An off-centre donor in a flat parabolic dot and a perpendicular magnetic field

The confinement has ω_x = 4 and ω_y = 4, and B = 1 lies along z. In effective atomic units and without spin, H = ½(p + A)² + 8(x − 1)² + 8y² − 1/r, with A = (−½y, ½x). Enclose E, the lowest level, in the 2D continuum.

Bounds, including intermediate ones, are rounded outwards (lower ones down, upper ones up), and each ε up to which W ≥ 0 is proved is rounded down. Gaps and percentages come from the printed numbers.

Expanded, H = H₀ − 1/r with H₀ = ½p² + 8.125r² − 16x + ½L_z + 8. Its normal modes have Ω⁴ − 33Ω² + 256 = 0, or Ω = 3.531 and 4.531. So its spectrum starts at E₀ ≈ 4.031.

By the diamagnetic inequality, 0.36(p + A)² − 1/r ≥ −2/0.72. The rest of H is at least 2.121, so E ≥ −0.657. Giving 0.325p² to the attraction puts its level n = 1/2 at −2/0.65. Then H₀ − 0.325p² has Ω⁴ − (95/8)Ω² + 7569/256 = 0, or Ω = 1.885 and 2.885; and a classical minimum of −104/435, so it's at least 2.145. Together, E ≥ −0.932. From above, the trial function e^(−λr) with n, m = 1/2, 0 has ⟨H⟩ = 0.5λ² − 2λ + 8 + 12.1875/λ², and λ = 2.9 gives E ≤ 7.855.

To prove E ≥ ε, show that H − ε has no negative eigenvalue. For a share t of the kinetic energy, write H − ε = [t(p² + λ²)/2 − 1/r] + W. The bracket is diagonal in the Sturmians, which are Coulomb functions with the common exponent λ and ⟨1/r⟩ = 1. Its entries are tλn − 1, with n = radial nodes + |m| + ½, so only the first few are negative. If W ≥ 0, then W ≥ WP(PWP)⁻¹PW for any projector P (Aronszajn), and with P on a few Sturmians that leaves a finite matrix. For one function φ, with w = ⟨s, Wφ⟩ on each Sturmian s, the determinant changes sign, so that one negative eigenvalue is lifted, if ⟨φ, Wφ⟩ + Σw²/(tλn − 1) < 0. Sturmians left out of a table have w = 0.

Take t = 0.18, λ = 4.5 and ε = 1.8. Then H₀ − 0.09p² has Ω⁴ − 27.15Ω² + 170.955625 = 0, or Ω = 3.15034 and 4.15034; and a classical minimum of −0.0275335, so it's at least 3.6228. That is at least ε + tλ²/2 = 3.6225, so W ≥ 0. For the single Sturmian φ with n, m = 1/2, 0, which L_z annihilates,
  Wφ = [1.845/r − 3.925 + 8.125r² − 16x]φ.
The table has each operator's element between s and φ at λ = 1. By scaling, w is their sum with the weights −3.925/4.5 ≈ −0.87222, 8.125/4.5³ ≈ 0.089163 and −16/4.5² ≈ −0.79012, plus 1.845 for s = φ.
s (n, m) | overlap | r² | x | w | tλn − 1 | w²/(tλn − 1)
1/2, 0 | 1/2 | 3/4 | 0 | 1.476 | −0.595 | −3.661
3/2, 0 | −1/2 | −9/4 | 0 | 0.2355 | 0.215 | 0.2580
3/2, 1 | 0 | 0 | 3√2/8 | −0.4190 | 0.215 | 0.8166
3/2, −1 | 0 | 0 | 3√2/8 | −0.4190 | 0.215 | 0.8166
5/2, 0 | 0 | 9/4 | 0 | 0.2006 | 1.025 | 0.03926
5/2, 1 | 0 | 0 | −√6/8 | 0.2419 | 1.025 | 0.05709
5/2, −1 | 0 | 0 | −√6/8 | 0.2419 | 1.025 | 0.05709
7/2, 0 | 0 | −3/4 | 0 | −0.06687 | 1.835 | 0.0024
The last column and ⟨φ, Wφ⟩ = 1.476 add up to −0.14 < 0. That lifts the bracket's only negative entry, so E ≥ 1.8.

Now P takes all Sturmians with n ≤ N. The upper bound is Rayleigh–Ritz's in the same shells, with its own λ, and both are checked in interval arithmetic.
N | functions | λ | t | lower | upper | gap/binding | seconds, given λ
1/2 | 1 | 4 | 0.22 | 1.7 | 7.9 | 5.1 | 0.01
3/2 | 4 | 3.5 | 0.175 | 2.56 | 4.9 | 1.9 | 0.02
5/2 | 9 | 4 | 0.128 | 2.70 | 3.64 | 0.77 | 0.02
9/2 | 25 | 4 | 0.121 | 2.794 | 2.95 | 0.13 | 0.02
13/2 | 49 | 4 | 0.12 | 2.8044 | 2.823 | 0.015 | 0.05
19/2 | 100 | 6 | 0.06067 | 2.80678 | 2.80745 | 5.5e-4 | 0.1
27/2 | 196 | 8 | 0.03583 | 2.806854 | 2.8069077 | 4.4e-5 | 0.4
39/2 | 400 | 8 | 0.035 | 2.806903762 | 2.806903830 | 5.6e-8 | 0.3
λ and t are only roughly tuned in each row, so a row can do worse than an earlier bound. With E₀ ≈ 4.0311288741, the binding energy obeys 1.224225044 ≤ E₀ − E ≤ 1.224225113, and relative gaps use its lower end. The earlier lower bounds fall short of the best upper one by 283% (diamagnetic inequality), 305% (shared kinetic energy) and 82% (one-function projection). For a host like GaAs (mass 0.067, permittivity 12.5) the energy unit is 11.7 meV, so this level lies about 14.3 meV below E₀ at 6.75 T.

Perturbation theory from −2 adds 707/64 at first order, and −10.25 (|m| = 0) and −21 (|m| = 1) at second order. Its total, −22.2, is below the best lower bound by 2040% of the binding energy.

Keeping only the lowest angular momenta, at N = 27/2 and the same λ, with t searched afresh:
max abs(m) | its weight in ψ at N = 39/2 (uncertified) | lower | upper
0 | 0.3619 | 1.0 | 7.7
1 | 0.4085 | 2.25 | 4.6
2 | 0.1631 | 2.69 | 3.38
3 | 0.0504 | 2.790 | 2.98
4 | 0.0127 | 2.8043 | 2.852

At N = 27/2 and λ = 8, a small t leaves more Sturmians with tλn < 1, and a large t makes W ≥ 0 fail sooner:
t | 1/(tλ) | W ≥ 0 is proved up to ε = | lower
0.004 | 31.3 | 3.894 | none found
0.009 | 13.9 | 3.723 | 2.7977
0.02 | 6.25 | 3.348 | 2.80662
0.03583 | 3.49 | 2.807 | 2.806854
0.071 | 1.76 | 1.603 | 1.60

The best Ritz function's moments (uncertified), with the first trial's in brackets, are ⟨1/r⟩ ≈ 1.47 (5.80), ⟨x²⟩ ≈ 0.900 (0.0892), ⟨y²⟩ ≈ 0.115 (0.0892), ⟨x⟩ ≈ 0.865 (0) and ⟨L_z⟩ ≈ −0.378 (0).

Varying the offset, which leaves E₀ the same:
offset | binding at least | at most
0.1 | 4.3779 | 4.3780
0.6 | 2.7508 | 2.7510
1 | 1.2242 | 1.2243
1.3 | 0.8268 | 0.8269

The lowest level of H + gx is concave in g, and its slope is the mean ⟨x⟩. So the chords between lower bounds at ±g and E ≤ 2.806903830 enclose that mean.
g | lower at g | lower at −g | mean ≥ | ≤
5 | 5.914702392 | −2.567067220 | 0.62 | 1.08
0.5 | 3.227684294 | 2.362607413 | 0.841 | 0.889
0.05 | 2.850053582 | 2.763518725 | 0.8629 | 0.8678